Laser alignment of pyridine-2-thiol at 5 GW/cm²

Treat pyridine-2-thiol (SMILES Sc1ccccn1), with the dihedral N–C–S–H near 0°, as a rigid rotor with polarizabilities 18.2, 12.9 and 7.96 Å³ along its principal axes of inertia a, b and c (B3LYP/def2-SVPD), in a linearly polarized, nonresonant laser. With no angular momentum about the polarization, a state is a function of the polarization's direction n = (x, y, z) in that frame. In GHz, with L = −i n×∇ on the unit sphere, rounded rotational constants, a coupling of 0.3163 per Å³·GW/cm² and an isotropic shift dropped,

H = 5.75 L_x² + 1.63 L_y² + 1.27 L_z² − 16.2x² − 7.8y².

Ignoring nuclear spin, bound the ground level E, the distance δ to the lowest level that is odd under n → −n, and the alignment ⟨x²⟩. All claims are about this model, not about experiment.

Bounds, including derived ones, are rounded outwards (lower ones down, upper ones up). Percentages come from the printed numbers.

Write X = x², Y = y² and Z = z², so that X + Y + Z = 1. Since ‖(iL_x − w·yz)ψ‖² ≥ 0, L_x² ≥ w(Z − Y) − w²YZ for any real w, and cyclically for the other axes. The choices w = (−0.337, 2.4, −2.063) give

5.75 L_x² ≥ −1.93775(Z − Y) − 0.65302175YZ,
1.63 L_y² ≥ 3.912(X − Z) − 9.3888ZX,
1.27 L_z² ≥ −2.62001(Y − X) − 5.40508063XY,

so H ≥ U ≈ −9.668X − 8.4823Y − 5.8498Z − 0.653YZ − 9.3888ZX − 5.4051XY. A quadratic on a triangle is lowest at a corner, or at a stationary point of an edge or of the inside. The corners give −9.6680, −8.4823 and −5.8498, and the stationary points −10.4943 at (0.703, 0, 0.297), −10.4914 at (0.61, 0.39, 0) and −10.4961 at (0.666, 0.151, 0.183). Hence E ≥ −10.497, where the potential alone gives −16.2.

The table shows what each square is worth, with the other w's optimized again. If the w's add to zero, U is the local energy of the exponential of a quadratic form, as in Barta's method. Slack is the distance to the best upper bound below, −9.77416700, relative to the zero-point energy 6.43.

choice | bound | slack
all three free | −10.497 | 11%
sum zero: (−0.337, 2.4, −2.063) | −10.497 | 11%
without 5.75 L_x² | −10.634 | 13%
without 1.63 L_y² | −12.18 | 37%
without 1.27 L_z² | −11.65 | 29%

Here the third free parameter gains almost nothing over Barta's form.

From above, |x|² has ⟨x²⟩ = 5/7 and energy 2.9·4/3 − 16.2·5/7 − 7.8/7, so E ≤ −8.819, too high by 15% of the zero-point energy. To converge, keep the spherical harmonics of one parity up to degree J (Ritz's upper bound), and among the rest replace the potential by −16.2. That lowers H and leaves only degree J + 2 coupled, while higher degrees lie above 1.27(J + 4)(J + 5) − 16.2.

J (even, odd) | E | odd level | δ | time
0, 1 | [−11.5, −8.0] | [−9.4, −8.3] | [−1.4, 3.2] | 9 ms
2, 3 | [−9.792, −9.711] | [−9.047, −9.035] | [0.664, 0.757] | 10 ms
4, 5 | [−9.77422, −9.77379] | [−9.044803, −9.044771] | [0.72898, 0.72945] | 10 ms
6, 7 | [−9.77416767, −9.77416700] | [−9.044799989, −9.044799958] | [0.729367, 0.729368] | 20 ms

This passes the three squares at J = 2. Without the laser δ would be 2.9, so it is now 0.25 of that. E is concave in the coefficient 16.2 of −x², with slope −⟨x²⟩. It is at least −9.6539 at 16 and −9.89519 at 16.4, and at most −9.77416 midway. So (−9.6539 + 9.77416)/0.2 ≤ ⟨x²⟩ ≤ (−9.77416 + 9.89519)/0.2, and the a axis of pyridine-2-thiol has 0.6013 ≤ ⟨x²⟩ ≤ 0.6052. The last Ritz state has means (0.603, 0.211, 0.186) for (X, Y, Z), uncertified.

Gaps and ratios use the printed bounds unless stated. Intermediate decimals and uncertified values are each rounded from full precision.